A ring of 18 squares around 1/6 of a flux quantum

A B C · ·
D E F G H
I ○ ○ J ·
K L M N ·
O P Q R ·

A flux f = 1/6 threads the hole ○, and the lettered unit squares are field-free, with Neumann walls. Bound the lowest eigenvalue λ₁ of the continuum magnetic Laplacian.

Bounds, including those on the difference between two levels, are rounded outwards (lower ones down, upper ones up). Gaps and that difference come from the printed bounds.

For an upper bound, let ψ have constant modulus, and let its phase change only across the strips from the hole to the outside: I and J of length 1; BE, CF, LP and MQ of length 2. They add like resistors, to Σ1/length = 4, so λ₁ ≤ (π/3)²/(18×4) ≤ 0.0153.

From below, split ψ into its means on the squares and a remainder, which costs at least π². That gives 1/λ₁ ≤ 1/a + 1/π², where a is the lowest level of the squares' graph Laplacian, with the phase π/3 on KL and OP. Less 0.0074, that matrix has these Gaussian pivots:

square | neighbours | diagonal | pivot
A | B D | 1.9926 | 1.993
B | A C E | 2.9926 | 2.491
C | B F | 1.9926 | 1.591
D | A E I | 2.9926 | 2.364
E | B D F | 2.9926 | 1.826
F | C E G | 2.9926 | 1.404
G | F H J | 2.9926 | 2.280
H | G | 0.9926 | 0.554
I | D K | 1.9926 | 1.205
J | G N | 1.9926 | 1.158
K | I L O | 2.9926 | 2.127
L | K M P | 2.9926 | 2.522
M | L N Q | 2.9926 | 2.596
N | J M R | 2.9926 | 1.713
O | K P | 1.9926 | 1.408
P | L O Q | 2.9926 | 1.446
Q | M P R | 2.9926 | 1.378
R | N Q | 1.9926 | 0.00011

All 18 are positive, so a > 0.0074 and λ₁ ≥ 0.00739. On Crouzeix–Raviart triangles of diameter h:

h | edges | Liu's bound | linear Ritz | gap/Ritz | time
1 | 121 | 0.0081 | 0.0102 | 21% | 20 ms
1/2 | 458 | 0.00865 | 0.00947 | 8.7% | 40 ms
1/4 | 1780 | 0.00887 | 0.00921 | 3.7% | 70 ms
1/8 | 7016 | 0.00897 | 0.00910 | 1.4% | 0.4 s

Given Liu's bound on a higher level, Lehmann–Goerisch with quartic elements encloses two.

f | graph bound | given | λ₁ | λ₂ | strips' bound
1/16 | 0.00103 | λ₃ ≥ 0.406 | 0.001274 to 0.001275 | 0.2219 to 0.2220 | π²/4608 ≤ 0.00215
1/8 | 0.00416 | λ₃ ≥ 0.422 | 0.005090 to 0.005091 | 0.2071 to 0.2073 | π²/1152 ≤ 0.00857
1/6 | 0.00739 | λ₃ ≥ 0.436 | 0.009033 to 0.009034 | 0.1942 to 0.1943 | π²/648 ≤ 0.0153
1/4 | 0.0164 | λ₃ ≥ 0.467 | 0.02022 to 0.02023 | 0.1648 to 0.1649 | π²/288 ≤ 0.0343
3/8 | 0.0365 | λ₃ ≥ 0.51 | 0.04492 to 0.04494 | 0.1196 to 0.1197 | π²/128 ≤ 0.0772
7/16 | 0.0491 | λ₃ ≥ 0.524 | 0.06056 to 0.06057 | 0.09852 to 0.09853 | 49π²/4608 ≤ 0.105
1/2 | 0.0603 | λ₃ ≥ 0.529 | 0.075574 to 0.075578 | 0.081660 to 0.081664 | π²/72 ≤ 0.138

At f = 1/2 they avoid crossing by 0.00608 to 0.00609, and the lower quartic state has these probabilities, in percent and uncertified:

 0.5  0.1 <0.1    ·    ·
 1.2  0.2  0.3  2.0  2.8
 4.3    ○    ○  5.0    ·
 8.6 10.3 10.5  9.2    ·
10.9 11.4 11.5 11.2    ·